Is there a gap in a qubit chain with the moves 001 ↔ 010 and 011 ↔ 101?

Each site of an infinite chain has the states |0⟩, |1⟩, and H = Σhᵢ, where hᵢ acts on 3 consecutive sites as 2P₁ + P₂ + P₃, with orthogonal projectors on
P₁: 2|001⟩ − |010⟩
P₂: |011⟩ − 3|101⟩
P₃: |111⟩
Bound Δ, the infimum of the positive spectrum over all finite defects and domain walls between zero-energy states.

All bounds are rounded outwards (lower ones down, upper ones up). The percentage width comes from the printed bounds, as does the percentage after “at least”, which is rounded down.

The moves conserve the count N(1). Up to period 3, the repeating pattern on which no term acts is 0.

Upper bounds. H maps a finite defect in such patterns only to other shapes and positions of it, and any positive level among these is at least Δ (z is the Bloch phase per step, tried at ±1). A search of hundreds of defects for low levels gave this example:
- …000 1 000… only hops, in steps of 1. On it 5H = 10 − 4z − 4z⁻¹. At z = 1 this is 2/5.

On 4 sites, h₁+h₂ splits the strings on which it acts into connected classes:
0001 0010 0100: [[8,−4,0], [−4,10,−4], [0,−4,2]]/5, eigenvalues 0, 6/5, 14/5
0011 0101: [[17,−11], [−11,13]]/10, characteristic polynomial x² − 3x + 1, eigenvalues (3 − √5)/2, (3 + √5)/2
0110 1001 1010: [[1,0,−3], [0,16,−8], [−3,−8,13]]/10, characteristic polynomial x(25x² − 75x + 41), eigenvalues 0, (15 − √61)/10, (15 + √61)/10
0111 1011 1101: [[11,−3,0], [−3,10,−3], [0,−3,9]]/10, characteristic polynomial (x − 1)(100x² − 200x + 81), eigenvalues (10 − √19)/10, 1, (10 + √19)/10
1110: 1
1111: 2

On 5 sites, h₁+h₂+h₃ has these lowest classes:
00011 00101 00110 01001 01010: [[17,−11,0,0,0], [−11,29,0,−8,0], [0,0,17,0,−11], [0,−8,0,20,−8], [0,0,−11,−8,17]]/10, characteristic polynomial 625x⁵ − 6250x⁴ + 22350x³ − 34475x² + 21776x − 4140, eigenvalues 0.326, 0.945, 1.85, 3.00, …
00111 01011 01101 10011 10101: [[27,−11,0,0,0], [−11,14,−3,0,0], [0,−3,10,0,−3], [0,0,0,17,−11], [0,0,−3,−11,22]]/10, eigenvalues 0.545, 0.806, 1.21, 3.10, …
01100 10001 10010 10100: [[1,0,0,−3], [0,16,−8,0], [0,−8,20,−8], [−3,0,−8,13]]/10, characteristic polynomial x(25x³ − 125x² + 175x − 66), eigenvalues 0, 0.612, 1.49, 2.90
01110 10110 11001 11010: [[11,−3,0,0], [−3,10,0,−3], [0,0,16,−8], [0,−3,−8,13]]/10, characteristic polynomial 500x⁴ − 2500x³ + 4225x² − 2855x + 648, eigenvalues 0.484, 0.854, 1.37, 2.29
01111 10111 11011 11101: [[21,−3,0,0], [−3,20,−3,0], [0,−3,10,−3], [0,0,−3,19]]/10, characteristic polynomial (x − 2)(50x³ − 250x² + 386x − 177), eigenvalues 0.833, 1.78, 2, 2.39

A short certificate, checked exactly, is M = 0.35{h₁,h₂} + 0.65{h₂,h₃} + {h₁,h₃} + ΣᵢΣ_P aᵢ(P) g(P) Pᵢ ≥ 0, where h = Σg(P) P:
projector | g | a₁, a₂, a₃ | g − Σa
P₁ | 2 | 0.5, 0.6, 0.76 | 0.14
P₂ | 1 | 0.2, 0.31, 0.35 | 0.14
P₃ | 1 | 0.01, 0.15, 0.7 | 0.14
The anticommutators have total weight 1 at each distance up to 2, as in H², and farther terms commute and have products ≥ 0. So the translates of M add up to at most H² − 0.14H, and Δ ≥ 0.14.

Lower bounds. Let εₘ be the least nonzero level of m consecutive terms with open ends. Terms more than 2 apart commute, so their products are ≥ 0, and ‖h‖ ≤ 2. Squaring the block and adding its translates, as Knabe did, then gives Δ ≥ (mεₘ − 2² × 2)/(m − 2), which no length below makes positive. More flexibly, a semidefinite program makes Σᵢⱼhᵢhⱼ/(m − |i − j|) − γΣhᵢ/m + Y⊗1 − 1⊗Y ≥ 0 on the block, where Y acts on the excited states of m − 1 terms, within each class of strings that they connect. Over all translates Y cancels and only distant products are missing, so H² ≥ γH and Δ ≥ γ.
m | largest matrix | εₘ ≥ | in the class of | unknowns in Y | γ | seconds
3 | 5 | 0.3257 | 00011 | 17 | 0.388 | 0.06
4 | 9 | 0.3047 | 000011 | 65 | 0.399999 | 0.09
5 | 14 | 0.2962 | 0000011 | – | not run | 0.02
6 | 28 | 0.2925 | 00000011 | – | not run | 0.03
7 | 48 | 0.2908 | 000000011 | – | not run | 0.05
8 | 90 | 0.2901 | 0000000011 | – | not run | 0.09
9 | 165 | 0.2897 | 00000000011 | – | not run | 0.2

What mattered at m = 4. Each version of that inequality is limited by a worst block state (uncertified), whose products at distance 0, 1, … add up to about the best γ, in units of its energy. With Y = 0 it has 26, 67, 6, 1% of its energy on successive terms, whereas Y forces equal shares.
version | % of its energy in the leading parts of h | products by distance | γ
Y = 0 | P₂: 71, P₁: 29 | 1.2885, −1.3159, 0.0509, 0.0001 | 0.0236
no products beyond distance 2 | P₁: 100 | 2.000, −1.600, ≈0 | 0.399999
full | P₁: 100 | 2.000, −1.600, ≈0, ≈0 | 0.399999

So 0.399999 ≤ Δ ≤ 2/5, a width of under 0.001% of the upper bound. The level ε₉ ≤ 0.2898, with 15, 62, 15, 5, 2, 1, <1, <1, ≈0% of its energy on successive terms, lies at least 27% below Δ: the ends put it inside the bulk gap.